Density-matrix conditions for a 12-site piece of the triangular lattice in the extended Hubbard model

The sites, with one orbital each, lie on a triangular grid:

   1               2
 3   4   5   6   7   8
   9      10  11
            12

The 18 nearest-neighbour bonds are 3–4–5–6–7–8, 10–11–12, 1–3, 1–4, 2–7, 2–8, 3–9, 4–9, 5–10, 6–10, 6–11, 7–11 and 10–12. The Hamiltonian is H = −t Σ hᵢⱼ + U Σ nᵢ↑nᵢ↓ + V Σ (nᵢ − 1)(nⱼ − 1), where hᵢⱼ = Σσ (c†ᵢσ cⱼσ + h.c.) hops along a bond. Here t = 1, U = 8 and V = 2 on the bonds, so energies are in units of t.

We bound E₀, the lowest energy of this finite lattice model with 11 electrons and any spin, by minimizing ⟨H⟩ under conditions that every two-electron density matrix obeys. The dual solutions are verified in interval arithmetic.

Bounds are rounded outwards (lower ones down, upper ones up, after a tiny safety margin that can shift even round values). Gaps, gains and their percentages come from the printed numbers.

The one-electron levels are −3.386, −2.650, −1.875, −0.699, −0.049, 0, 0.869, 1, 1.404, 1.544, 1.842 and 2, so 11 free electrons leave an open shell, with one in the orbital at 0. The best determinant found gives E₀ ≤ −6.443 and a Lanczos vector of spin 1/2 over 731,808 determinants gives E₀ ≤ −8.363, a correlation energy of 1.920.

Averaged over spin rotations and the four permutations of the sites that preserve H, the one- and two-electron density matrices have 2967 distinct entries, which fix ⟨H⟩ and are tied by ⟨Σnᵢ⟩ = 11 and ⟨c†c(Σnᵢ − 11)⟩ = 0. Condition D asks for ⟨A†A⟩ ≥ 0 for every combination A of products cc, which gives blocks of 78 singlet and 66 triplet pairs. Alone, it lets all 55 electron pairs take the ground state of two electrons with the one-body terms divided by 10, after the products of charges are expanded. That energy is at least −2.0064 for a singlet and −2.0063 for a triplet, so E₀ ≥ 36 + 55×(−2.0064) = −74.3520. This puts 5.74 electrons in one orbital.

Q does the same for c†c†, and G for c†c less a constant, with 144 charge and 144 spin operators. T1 and T2 ask for ⟨A†A + AA†⟩ ≥ 0 with A made of ccc or of c†cc, in which three-electron terms cancel. Here their terms lie on at most two sites or on one of the 27 connected triples. Symmetry splits the blocks further.

conditions | largest block | seconds | E₀ ≥ | gap/correlation energy
DQ | 57 | 6.3 | −33.001 | 1283%
DG | 102 | 11 | −10.137 | 92%
DQG | 102 | 12 | −10.065 | 89%
DQG + T1 | 135 | 19 | −9.497 | 59%
DQG + T2 terms within a bond | 102 | 14 | −10.017 | 86%
DQG + T2 terms on any two sites | 286 | 21 | −9.721 | 71%
DQG + T1 + T2 | 415 | 39 | −9.203 | 44%

The optima found violate the missing conditions by these lowest eigenvalues, for A with a unit vector of coefficients over distinct products of spin orbitals.

optimum | Q (singlet, triplet) | G (charge, spin) | T1 (spin ½, 3/2) | T2 (spin ½, 3/2)
D | −4.5, −4.4 | −24, −26 | −4.4, −2.2 | −20, −21
DQ | imposed | −2.5, −1.2 | −0.50, −0.50 | −2.5, −1.3
DG | −0.070, −0.018 | imposed | −0.076, −0.041 | −0.11, −0.062
DQG | imposed | imposed | −0.069, −0.039 | −0.098, −0.063
DQG + T1 | imposed | imposed | imposed | −0.033, −0.038

A most violated T2 operator at the DQG optimum has 0.3%, 71.5% and 28.2% of its weight on one, two and three sites. Of the 0.862 that T1 and T2 gain together, T1 alone brings 66% and T2 within bonds 6%. Taking one block out of DQG lowers its unrounded bound by 22.935 for G's charge block, 0.711 for G's spin block, 0.639 for D's singlets, 0.069 for Q's singlets and 0.010 for D's triplets, and by under 0.001 for Q's triplets. Some of the uncertified optimal moments compare with the symmetry-averaged trial state's as follows.

moment | DQ | DQG | all five | trial state
⟨n₁⟩ | 1.000 | 0.933 | 0.934 | 0.958
⟨n₂⟩ | 0.500 | 0.909 | 0.921 | 0.918
⟨n₃⟩ | 1.000 | 0.901 | 0.919 | 0.950
⟨n₄⟩ | 1.000 | 0.893 | 0.907 | 0.926
⟨n₅⟩ | 1.000 | 0.940 | 0.934 | 0.954
⟨n₁↑n₁↓⟩ | 0.000 | 0.028 | 0.033 | 0.034
⟨n₂↑n₂↓⟩ | 0.000 | 0.032 | 0.039 | 0.044
⟨n₃↑n₃↓⟩ | 0.000 | 0.034 | 0.048 | 0.057
⟨n₄↑n₄↓⟩ | 0.000 | 0.042 | 0.068 | 0.074
⟨n₅↑n₅↓⟩ | 0.000 | 0.057 | 0.073 | 0.085
⟨h₁₃⟩ | 0.000 | 0.749 | 0.733 | 0.776
⟨h₁₄⟩ | 0.000 | 0.636 | 0.632 | 0.518
⟨h₂₇⟩ | 0.000 | 0.616 | 0.601 | 0.546
⟨h₂₈⟩ | 1.000 | 1.038 | 0.982 | 1.155
⟨h₃₄⟩ | 0.000 | 0.587 | 0.480 | 0.372
⟨S₁·S₃⟩ | 0.000 | −0.299 | −0.326 | −0.382
⟨S₁·S₄⟩ | 0.000 | −0.218 | −0.227 | −0.157
⟨S₂·S₇⟩ | 0.000 | −0.131 | −0.101 | −0.042
⟨S₂·S₈⟩ | 0.000 | −0.484 | −0.435 | −0.562
natural occupation 5 | 1.000 | 1.235 | 1.230 | 1.521
natural occupation 6 | 1.000 | 1.050 | 0.987 | 1.000
natural occupation 7 | 1.000 | 0.518 | 0.548 | 0.428

As the electron number N varies, the first three rungs give these lower bounds.

N | best determinant | trial spin | E₀ ≤ | DQ | DG | DQG | last gap/correlation energy
7 | −8.267 | 1/2 | −10.125 | −17.945 | −10.622 | −10.604 | 26%
8 | −8.818 | 0 | −10.897 | −22.318 | −11.897 | −11.872 | 47%
9 | −9.059 | 1/2 | −11.296 | −26.312 | −12.360 | −12.317 | 46%
10 | −8.062 | 0 | −10.106 | −29.897 | −11.816 | −11.758 | 81%
11 | −6.443 | 1/2 | −8.363 | −33.001 | −10.137 | −10.065 | 89%
12 | −4.279 | 0 | −5.725 | −36.001 | −7.013 | −6.812 | 75%
13 | 1.927 | 1/2 | 0.405 | −25.426 | −2.331 | −1.514 | 126%